# A lower bound for every wave function made of electron pairs in fixed orbitals: three N–F σ bonds and one lone pair of nitrogen trifluoride

Nitrogen trifluoride (F₃N, SMILES FN(F)F, with its heavy atoms numbered from the left). Bond lengths in Å: F1–N, N–F3, N–F4 1.36. We keep 8 electrons in 7 delocalized RHF/6-31G orbitals, named by their main parts, and freeze the other 26. Filled in the mean field: 1 = σ(F1–N) + σ(N–F3) + σ(N–F4), 2 = σ(F1–N) − σ(N–F3), 3 = σ(F1–N) + σ(N–F3) − σ(N–F4), 4 = p(F4). Empty: 5 = σ*(F1–N) − σ*(N–F3) − σ*(N–F4), 6 = σ*(F1–N) − σ*(N–F3) + σ*(N–F4), 7 = σ*(F1–N) + σ*(N–F3). Only h_pp and the Coulomb and exchange integrals are kept, as no others matter below.

H = Σ h_pq E_pq + ½ Σ (pq|rs) (E_pq E_rs − δ_qr E_ps), where E_pq = a†_p↑ a_q↑ + a†_p↓ a_q↓. It is defined by these rounded integrals, in millihartree, with h_pq = h_qp and (pq|rs) = (qp|rs) = (rs|pq). Any others are zero.
h11 = −4842, h22 = −4125, h33 = −4587, h44 = −4147, h55 = −3688, h66 = −3692, h77 = −3417
(11|11) = 639, (11|22) = 555, (11|33) = 558, (11|44) = 434, (11|55) = 612, (11|66) = 562, (11|77) = 562, (22|22) = 578, (22|33) = 472, (22|44) = 341, (22|55) = 537, (22|66) = 498, (22|77) = 568, (33|33) = 607, (33|44) = 560, (33|55) = 541, (33|66) = 576, (33|77) = 495, (44|44) = 845, (44|55) = 442, (44|66) = 472, (44|77) = 346, (55|55) = 613, (55|66) = 554, (55|77) = 554, (66|66) = 633, (66|77) = 559, (77|77) = 633
(12|12) = 138, (13|13) = 143, (14|14) = 19, (15|15) = 144, (16|16) = 51, (17|17) = 51, (23|23) = 67, (24|24) = 45, (25|25) = 78, (26|26) = 34, (27|27) = 137, (34|34) = 37, (35|35) = 85, (36|36) = 142, (37|37) = 36, (45|45) = 19, (46|46) = 17, (47|47) = 22, (56|56) = 92, (57|57) = 92, (67|67) = 37

Proved bounds are rounded outwards, the gaps between them come from the printed numbers, and a number after “at most” is rounded up. Means, estimates and other approximate numbers below are rounded one at a time, so a list of them can miss its exact total in the last digit, and one that shows as zero may just be small.

Let E be the lowest energy of 8 electrons among states in which each of these orbitals is either empty or doubly occupied (seniority zero). They include perfect pairing, the antisymmetrized geminal power and pair coupled cluster in these orbitals, so a lower bound on E limits the expectation value of H in any of those wave functions.

## Pairs as hard-core bosons

Let b_p = a_p↓ a_p↑ and N_p = b_p†b_p, which is 0 or 1. The b of different orbitals commute, and b_p b_p† = 1 − N_p. On these states
H = Σ_p (2 h_pp + (pp|pp)) N_p + Σ_{p<q} (4 (pp|qq) − 2 K_pq) N_p N_q + Σ_{p<q} K_pq (b_p†b_q + b_q†b_p),
with K_pq = (pq|pq). Count departures from the mean-field state Φ by x_i = 1 − N_i for its filled orbitals and x_a = N_a for its empty ones. Then the first two sums are
D = −21951 + 3457 x1 + 2700 x2 + 2701 x3 + 2311 x4 + 1113 x5 + 1193 x6 + 1191 x7 + 1944 x1x2 + 1946 x1x3 + 1698 x1x4 − 2160 x1x5 − 2146 x1x6 − 2146 x1x7 + 1754 x2x3 + 1274 x2x4 − 1992 x2x5 − 1924 x2x6 − 1998 x2x7 + 2166 x3x4 − 1994 x3x5 − 2020 x3x6 − 1908 x3x7 − 1730 x4x5 − 1854 x4x6 − 1340 x4x7 + 2032 x5x6 + 2032 x5x7 + 2162 x6x7

## A trial state

Moving a pair from i to a raises D by some Δ. If that were the only excitation, it would have the amplitude −t, with t = K/(Δ/2 + √(Δ²/4 + K²)), and would lower the energy by K t. These are the main ones. Of the twelve excitations with a nonzero K, we keep only the ten with the largest t.

| i → a | K | Δ | t | K t |
| --- | --- | --- | --- | --- |
| 1 → 5 | 144 | 2410 | 0.060 | 8.6 |
| 1 → 6 | 51 | 2504 | 0.020 | 1.0 |
| 1 → 7 | 51 | 2502 | 0.020 | 1.0 |
| 2 → 5 | 78 | 1821 | 0.0428 | 3.3 |
| 2 → 6 | 34 | 1969 | 0.017 | 0.6 |
| 2 → 7 | 137 | 1893 | 0.072 | 9.9 |
| 3 → 5 | 85 | 1820 | 0.047 | 4.0 |
| 3 → 6 | 142 | 1874 | 0.075 | 10.7 |
| 3 → 7 | 36 | 1984 | 0.0181 | 0.7 |
| 4 → 5 | 19 | 1694 | 0.011 | 0.2 |

Tuning the amplitudes numerically for the lowest energy gives
ψ = exp(−0.05 b5†b1 − 0.01 b6†b1 − 0.01 b7†b1 − 0.03 b5†b2 − 0.01 b6†b2 − 0.07 b7†b2 − 0.04 b5†b3 − 0.07 b6†b3 − 0.01 b7†b3 − 0.01 b5†b4) Φ.
Summing exactly over its 30 configurations gives ⟨x⟩ ≈ (0.003, 0.006, 0.007, 0.000, 0.005, 0.005, 0.005). D has the mean −21921.06 and the hops −65.25, both rounded up, so E ≤ −21986.3.

## A nearly linear bound on D

The squares will need a positive multiple of each x, so first get rid of most of D's products. They are large, but they are nearly those of the square of the total charge. With y_i = −x_i and y_a = x_a, the sum Σ y is zero, so we may subtract (Σ λ_p y_p)(Σ y). That takes λ_p + λ_q from the coefficient of each y_p y_q, and λ_p from that of x_p, as x² = x. If every y_p y_q had the same coefficient, taking each λ to be half of it would remove them all. In general we tune the λ numerically for the best final bound, together with the bounds on the products that remain. That tuning allows the square of any combination of the b, or of the b†, and not only the simpler squares in the next section. Tuning the λ, with general squares and nothing rounded, reaches a lower bound of about −21988.5 (computed, not proved). With
λ = (1083, 861, 893, 615, 1017, 1063, 1015),
D = −21951 + 2374 x1 + 1839 x2 + 1808 x3 + 1696 x4 + 96 x5 + 130 x6 + 176 x7 − 30 x1x3 − 60 x1x5 − 48 x1x7 − 202 x2x4 − 114 x2x5 − 122 x2x7 + 658 x3x4 − 84 x3x5 − 64 x3x6 − 98 x4x5 − 176 x4x6 + 290 x4x7 − 48 x5x6 + 84 x6x7
Keep each positive product k_ia x_i x_a whose filled and empty orbitals are joined by a hop, and drop the other positive products. Bound each negative one by its own x, using x_p (1 − x_q) ≥ 0:
−30 x1x3 ≥ −30 x1, −60 x1x5 ≥ −60 x1, −48 x1x7 ≥ −48 x1, −202 x2x4 ≥ −202 x4, −114 x2x5 ≥ −114 x2, −122 x2x7 ≥ −122 x7, −84 x3x5 ≥ −84 x5, −64 x3x6 ≥ −64 x6, −98 x4x5 ≥ −98 x4, −176 x4x6 ≥ −176 x4, −48 x5x6 ≥ −48 x6
That leaves
D ≥ −21951 + 2236 x1 + 1725 x2 + 1808 x3 + 1220 x4 + 12 x5 + 18 x6 + 54 x7 + 290 x4x7

## Squares that vanish to first order

To first order in its amplitudes, a state like ψ is annihilated by B_i = b_i† + Σ_a t_ia b_a† and by B_a = b_a + Σ_i t_ia b_i. Subtract Σ z_p B_p†B_p from H. Subtract the square of b_i†b_a + t_ia too, with the weight k_ia, which uses up a kept product and costs k_ia t_ia². That removes the hop between i and a exactly if t_ia = K_ia/(z_i + z_a + k_ia). The squares of the B also contain z_p x_p + r_p (1 − x_p), where r_p = Σ_q z_q t_pq², which we round up, and the r are what lowers the bound. A hop c between two filled or two empty orbitals becomes a square when |c| (x_p + x_q) is added, so that is taken from the x too. The z should be as large as all this allows. Subtracting μ Σ y trades the filled orbitals' coefficients against the empty ones'. The numerically tuned value μ = −631 leaves room for
z = (1318, 860, 946, 492, 491, 544, 579)
B1 = b1† + (144/1809) b5† + (51/1862) b6† + (51/1897) b7†
B2 = b2† + (78/1351) b5† + (34/1404) b6† + (137/1439) b7†
B3 = b3† + (85/1437) b5† + (142/1490) b6† + (36/1525) b7†
B4 = b4† + (19/983) b5† + (17/1036) b6† + (22/1361) b7†
B5 = b5 + (144/1809) b1 + (78/1351) b2 + (85/1437) b3 + (19/983) b4
B6 = b6 + (51/1862) b1 + (34/1404) b2 + (142/1490) b3 + (17/1036) b4
B7 = b7 + (51/1897) b1 + (137/1439) b2 + (36/1525) b3 + (22/1361) b4

The squares' cross terms also change the hops between two filled or two empty orbitals, to c = K_pq − Σ_s z_s t_ps t_qs. The table below adds up their unrounded sizes for each orbital, and rounds up. The c are about
133.9 for 1–2, 138.9 for 1–3, 17.7 for 1–4, 62.8 for 2–3, 43.3 for 2–4, 35.4 for 3–4, 82.4 for 5–6, 83.0 for 5–7, 31.8 for 6–7

| orbital | coefficient of x, with μ | z | r | sizes of its leftover hops | what is left |
| --- | --- | --- | --- | --- | --- |
| 1 | 1605 | 1318 | 3.94 | 290.6 | 0.34 |
| 2 | 1094 | 860 | 7.21 | 240.1 | 1.11 |
| 3 | 1177 | 946 | 6.99 | 237.1 | 0.89 |
| 4 | 589 | 492 | 0.49 | 96.5 | 0.99 |
| 5 | 643 | 491 | 14.72 | 165.5 | 1.22 |
| 6 | 649 | 544 | 10.22 | 114.3 | 0.92 |
| 7 | 685 | 579 | 9.41 | 114.8 | 0.61 |

No leftover is negative. The terms k t² add up to at most 0.08. Hence E ≥ −21951 − 3.94 − 7.21 − 6.99 − 0.49 − 14.72 − 10.22 − 9.41 − 0.08 = −22004.06.

The lower bound is at most 17.8 below the upper bound. Evaluating each nonnegative part in ψ shows where that slack lies.

| part | slack |
| --- | --- |
| the squares for the filled orbitals | 4.9 |
| the squares for the empty orbitals | 2.6 |
| the squares for the leftover hops | 8.7 |
| the squares of the b_i†b_a + t | 0.1 |
| the products that were dropped or bounded | 1.4 |
| the leftover terms in x, and rounding | 0.1 |

## Putting the other hops to work

A hop K between two filled or two empty orbitals was paid for by the plain square of b_p + b_q or its adjoint, which doesn't vanish on ψ. Use the square of B_p + B_q instead. It pays for part of the main hops as well, and should win back up to about K Σ_s (t_ps + t_qs)².

| hop | K | estimated gain |
| --- | --- | --- |
| 1–2 | 138 | 5.0 |
| 1–3 | 143 | 5.3 |
| 1–4 | 19 | 0.3 |
| 2–3 | 67 | 2.8 |
| 2–4 | 45 | 0.9 |
| 3–4 | 37 | 0.7 |
| 5–6 | 92 | 4.0 |
| 5–7 | 92 | 3.9 |
| 6–7 | 37 | 1.2 |

Do this for 1–2, 1–3, 2–3, 2–4, 3–4, 5–6, 5–7 and 6–7, and skip any hop whose estimate is under 5% of the largest. So subtract Σ Z_pq B_p†B_q, where the matrix Z has z on its diagonal and these K off it, and is positive definite. The amplitudes must now solve Σ_j Z_ij t_ja + Σ_b t_ib Z_ba + k_ia t_ia = K_ia, and r_p = Σ t_pq Z_qs t_sp. With μ = −599, take
z = (1615, 1124, 1207, 600, 608, 614, 650)
B1 = b1† + 0.0591 b5† + 0.0147 b6† + 0.0146 b7†
B2 = b2† + 0.0341 b5† + 0.0119 b6† + 0.0733 b7†
B3 = b3† + 0.0363 b5† + 0.0741 b6† + 0.0121 b7†
B4 = b4† + 0.0117 b5† + 0.0101 b6† + 0.0109 b7†
B5 = b5 + 0.0591 b1 + 0.0341 b2 + 0.0363 b3 + 0.0117 b4
B6 = b6 + 0.0147 b1 + 0.0119 b2 + 0.0741 b3 + 0.0101 b4
B7 = b7 + 0.0146 b1 + 0.0733 b2 + 0.0121 b3 + 0.0109 b4

The squares' cross terms also change the hops between two filled or two empty orbitals, to c = K_pq − Z_pq − Σ t_ps Z_su t_uq. The table below adds up their unrounded sizes for each orbital, and rounds up. The c are about
−2.6 for 1–2, −2.7 for 1–3, 18.2 for 1–4, −2.6 for 2–3, −1.0 for 2–4, −1.0 for 3–4, −6.3 for 5–6, −5.9 for 5–7, −3.3 for 6–7

| orbital | coefficient of x, with μ | z | r | sizes of its leftover hops | what is left |
| --- | --- | --- | --- | --- | --- |
| 1 | 1637 | 1615 | 2.73 | 23.6 | 1.13 |
| 2 | 1126 | 1124 | 4.89 | 6.3 | 0.59 |
| 3 | 1209 | 1207 | 4.91 | 6.4 | 0.51 |
| 4 | 621 | 600 | 0.28 | 20.3 | 0.98 |
| 5 | 611 | 608 | 10.03 | 12.3 | 0.73 |
| 6 | 617 | 614 | 7.75 | 9.6 | 1.15 |
| 7 | 653 | 650 | 7.18 | 9.3 | 0.88 |

No leftover is negative. Rounding the amplitudes leaves hops between filled and empty orbitals whose sizes add up to at most 0.42. The terms k t² add up to at most 0.04. Hence E ≥ −21951 − 2.73 − 4.89 − 4.91 − 0.28 − 10.03 − 7.75 − 7.18 − 0.42 − 0.04 = −21989.23.

The lower bound is at most 3.0 below the upper bound. Evaluating each nonnegative part in ψ shows where that slack lies.

| part | slack |
| --- | --- |
| the squares for the filled orbitals | 0.5 |
| the squares for the empty orbitals | 0.3 |
| the squares for the leftover hops | 0.2 |
| the squares of the b_i†b_a + t | 0.0 |
| the products that were dropped or bounded | 1.4 |
| the leftover terms in x, and rounding | 0.5 |
| rounding of the total and of the rows above | 0.1 |

## Testing a natural-orbital functional

Piris's functional PNOF7 prescribes the means of x_p x_q and b_p†b_q directly, without a wave function. Pair the orbitals as 1–5, 2–7 and 3–6, and let φ_p = √(⟨x_p⟩(1 − ⟨x_p⟩)). The two orbitals of a pair are excited together, with ⟨b_i†b_a⟩ = −φ_i. Orbitals of different pairs are excited independently, and yet have ⟨b_p†b_q⟩ = −φ_p φ_q. With ⟨x⟩ = 0.008, 0.009 and 0.01 for the pairs, which is near its minimum, and 0 for any other orbital, its energy is about −21991.6. That is below the bound, so no paired state has these means, and some part of the proof must be negative for them.

| part | value for PNOF7 |
| --- | --- |
| the squares for the filled orbitals | −3.8 |
| the squares for the empty orbitals | −2.9 |
| the squares for the leftover hops | 1.0 |
| the squares of the b_i†b_a + t | 0.0 |
| the products that were dropped or bounded | 2.8 |
| the leftover terms in x, and rounding | 0.5 |

## Result

So, rounding outwards, −21989.3 ≤ E ≤ −21986.3 is proved for this Hamiltonian. The window is 3.0 millihartree wide, against the 35.3 by which the upper bound lies below the mean-field determinant. Diagonalizing in floating point gives E ≈ −21986.7, which isn't part of the proof.